Ground-state bootstrap of two coupled Kerr oscillators

Bosonic modes a and b have, with no cut-off on the number of quanta,
  H = a†²a² − a†a + b†²b² − b†b + (a†b + b†a) − 0.25(a†²b + b†a²).
Bound its lowest eigenvalue E₀ on both sides.

Bounds, including derived ones, are rounded outwards (lower ones down, upper ones up). Widths and growth factors come from the printed numbers.

Means are taken in a ground state, averaged over complex conjugation, so they are real. The equations of motion are
  [a, H] = 2a†a² − 0.5a†b − a + b
  [b, H] = 2b†b² − 0.25a² + a − b
Stationarity, ⟨[O, H]⟩ = 0, gives
  O = a: 2⟨a†a²⟩ − 0.5⟨b†a⟩ − ⟨a⟩ + ⟨b⟩ = 0
  O = b: 2⟨b†b²⟩ − 0.25⟨a²⟩ + ⟨a⟩ − ⟨b⟩ = 0
  O = a²: 4⟨a†a³⟩ − ⟨a†ab⟩ + 2⟨ab⟩ − 0.5⟨b⟩ = 0
  O = a†b: −2⟨a†b†a²⟩ + 2⟨b†²ab⟩ − 0.25⟨a†a²⟩ + 0.5⟨b†ab⟩ + ⟨a†a⟩ − ⟨b†b⟩ = 0
  O = ab: 2⟨a†a²b⟩ + 2⟨b†ab²⟩ − 0.25⟨a³⟩ − 0.5⟨b†²a⟩ + ⟨a²⟩ − 2⟨ab⟩ + ⟨b²⟩ = 0
No operator lowers the ground energy, so ⟨O†[H, O]⟩ ≥ 0:
  O = a: −2⟨a†²a²⟩ + 0.5⟨b†a²⟩ + ⟨a†a⟩ − ⟨b†a⟩ ≥ 0
  O = a†: 2⟨a†²a²⟩ − 0.5⟨b†a²⟩ + 3⟨a†a⟩ + ⟨b†a⟩ − 1 ≥ 0
  O = b: −2⟨b†²b²⟩ + 0.25⟨b†a²⟩ − ⟨b†a⟩ + ⟨b†b⟩ ≥ 0
  O = b†: 2⟨b†²b²⟩ − 0.25⟨b†a²⟩ + ⟨b†a⟩ + 3⟨b†b⟩ − 1 ≥ 0
  O = a†a: ⟨b†a²⟩ − ⟨b†a⟩ ≥ 0
  O = a†b: 2⟨a†²b†a²b⟩ − 2⟨a†b†²ab²⟩ + 0.25⟨a†b†a³⟩ − 0.5⟨b†²a²b⟩ − ⟨a†b†a²⟩ + 4⟨a†b†ab⟩ + ⟨b†²ab⟩ − 2⟨b†²b²⟩ + 0.25⟨b†a²⟩ − ⟨b†a⟩ ≥ 0

By themselves, squares O†O with O above degree 2 add nothing, since their leading terms can't cancel. They count in the rows that impose both ⟨O†O⟩ ≥ 0 and ⟨O†[H, O]⟩ ≥ 0. The table has the least and greatest ⟨H⟩ that the constraints allow, for all O up to a degree, from exactly checked semidefinite duals. The width between them is relative to 1.25, the best upper bound's gain over the best coherent state, whose energy is about −2.583.

constraints | free moments | lower | upper | width | seconds
squares only | 37 | −3.888 | none | — | 0.04
both, degree 2 | 55 | −3.875 | −1.03 | 2.3 | 0.1
both, degree 3 | 126 | −3.8391 | −3.64 | 0.16 | 2
both, degree 4 | 236 | −3.83107373 | −3.83107349 | 1.9×10⁻⁷ | 39

A trial state with 30 oscillator states a mode gives E₀ ≤ −3.83107372. With constraints left out at degree 3, each bound's distance from the opposite end of the best interval, [−3.83107373, −3.83107372], grows by the factor in brackets:

restriction | lower | upper
O above degree 2 only annihilates | −3.872 (×5.1) | −1.68 (×11)
O above degree 2 has at most one creation operator | −3.849 (×2.2) | −1.91 (×10)
no O above degree 2 mixes modes | −3.862 (×3.9) | −2.31 (×8.0)
⟨O†[H, O]⟩ ≥ 0 only to degree 2, stationarity kept | −3.846 (×1.9) | −1.95 (×9.8)
⟨O†O⟩ only to degree 2 | −3.864 (×4.1) | −3.27 (×2.9)

With ⟨H⟩ at most the trial state's energy, the constraints bound other means, beside uncertified values.

mean of | certified at degree 3 | an optimum with squares only
a†a | [1.518, 1.574] | 1.55
b†b | [1.465, 1.520] | 1.49
a†²a² | [1.37, 1.51] | 1.41
a† + a | [−1.94, −1.74] | −1.71
a†² + a² | [0.960, 1.052] | 0.66
a†b + b†a | [−2.87, −2.76] | −2.79
a†b† + ab | [−0.895, −0.802] | −0.51
a†b†ab | [1.87, 2.03] | 1.97

The best coherent state, rounded to a = −1.1 and b = 1.1, gives E₀ ≤ −2.577. The ratio ⟨a†²a²⟩/⟨a†a⟩² is in [0.55, 0.66], so the number distribution is narrower than Poisson's. The covariance of a†a and b†b is negative, in [−0.53, −0.19].